Low levels of the Yukawa (Debye–Hückel) potential in two dimensions, bounded by tangent power laws

In the continuum in two dimensions, H = −½∇² + V(r) in atomic units, with V(r) = −e^(−0.1r)/r. A level (n,ℓ) has n radial nodes and angular momentum ℓ. Bound (0,0), (0,1), (1,0), (0,2), (1,1), (2,0) and (3,0), with errors relative to each level's binding energy.

Bounds are rounded outwards (lower ones down, upper ones up). Errors and gaps come from the printed numbers.

Here V′ = (1/r + 0.1)e^(−0.1r)/r is positive, and V″ = −(2/r² + 0.2/r + 0.01)e^(−0.1r)/r. If V is a convex function of h(r), each tangent c + a h lies below V and bounds every level from below, by min–max. Concavity gives upper bounds. Any contact radius t is valid. The tables round the best t, and give the tangent's a and c, the level in the potential a h, and the bound that results. Errors are measured from the middle of the node count's intervals, in the last table.

For h = −1/r, rV″ + 2V′ = −0.01e^(−0.1r) is negative, so V is concave in h. Then a = (1 + 0.1t)e^(−0.1t) and c = 0.1e^(−0.1t). The Coulomb levels give E ≤ c − 0.5a²/N², with N = n + ℓ + 0.5. This is best where t³V′ = (t + 0.1t²)e^(−0.1t) equals N².
level | N | t | a | c | level of a h | upper | error
(0,0) | 0.5 | 0.25 | 0.999693 | 0.09753 | −1.99877 | −1.9012 | 0.065%
(0,1) | 1.5 | 2.3 | 0.97728 | 0.07945 | −0.21224 | −0.1327 | 2.2%
(1,0) | 1.5 | 2.3 | 0.97728 | 0.07945 | −0.21224 | −0.1327 | 3.7%
(0,2) | 2.5 | 7.6 | 0.8231 | 0.04677 | −0.05420 | −0.0074 | 33%
(1,1) | 2.5 | 7.6 | 0.8231 | 0.04677 | −0.05420 | −0.0074 | 51%
(2,0) | 2.5 | 7.6 | 0.8231 | 0.04677 | −0.05420 | −0.0074 | 55%
No tangent was found that puts (3,0) appreciably below the threshold.

From below, V ≥ −1/r gives E ≥ −0.5/N²: −2.000 for (0,0), −0.223 for (0,1), −0.223 for (1,0), −0.0800 for (0,2), −0.0800 for (1,1), −0.0800 for (2,0) and −0.0409 for (3,0).

A validated node count gives the true levels. They are shown with the gap between the best bounds above (or the threshold, for want of an upper one), the uncertified mean radius, and the local power 1 + rV″/V′ there:
level | E between | envelope gap | ⟨r⟩ | power
(0,0) | −1.90245 and −1.90243 | 5.2% | 0.500 | −1.00
(0,1) | −0.13574 and −0.13573 | 67% | 3.11 | −1.07
(1,0) | −0.13775 and −0.13774 | 66% | 3.61 | −1.10
(0,2) | −0.01104 and −0.01103 | 658% | 9.65 | −1.47
(1,1) | −0.01507 and −0.01506 | 482% | 11.1 | −1.58
(2,0) | −0.01634 and −0.01633 | 444% | 11.5 | −1.62
(3,0) | −0.00006235 and −0.00006234 | 65600% | 74.0 | −7.52

Of the six steps between these levels in order of energy, the envelopes prove (0,0) < (1,0) and (0,1) < (2,0).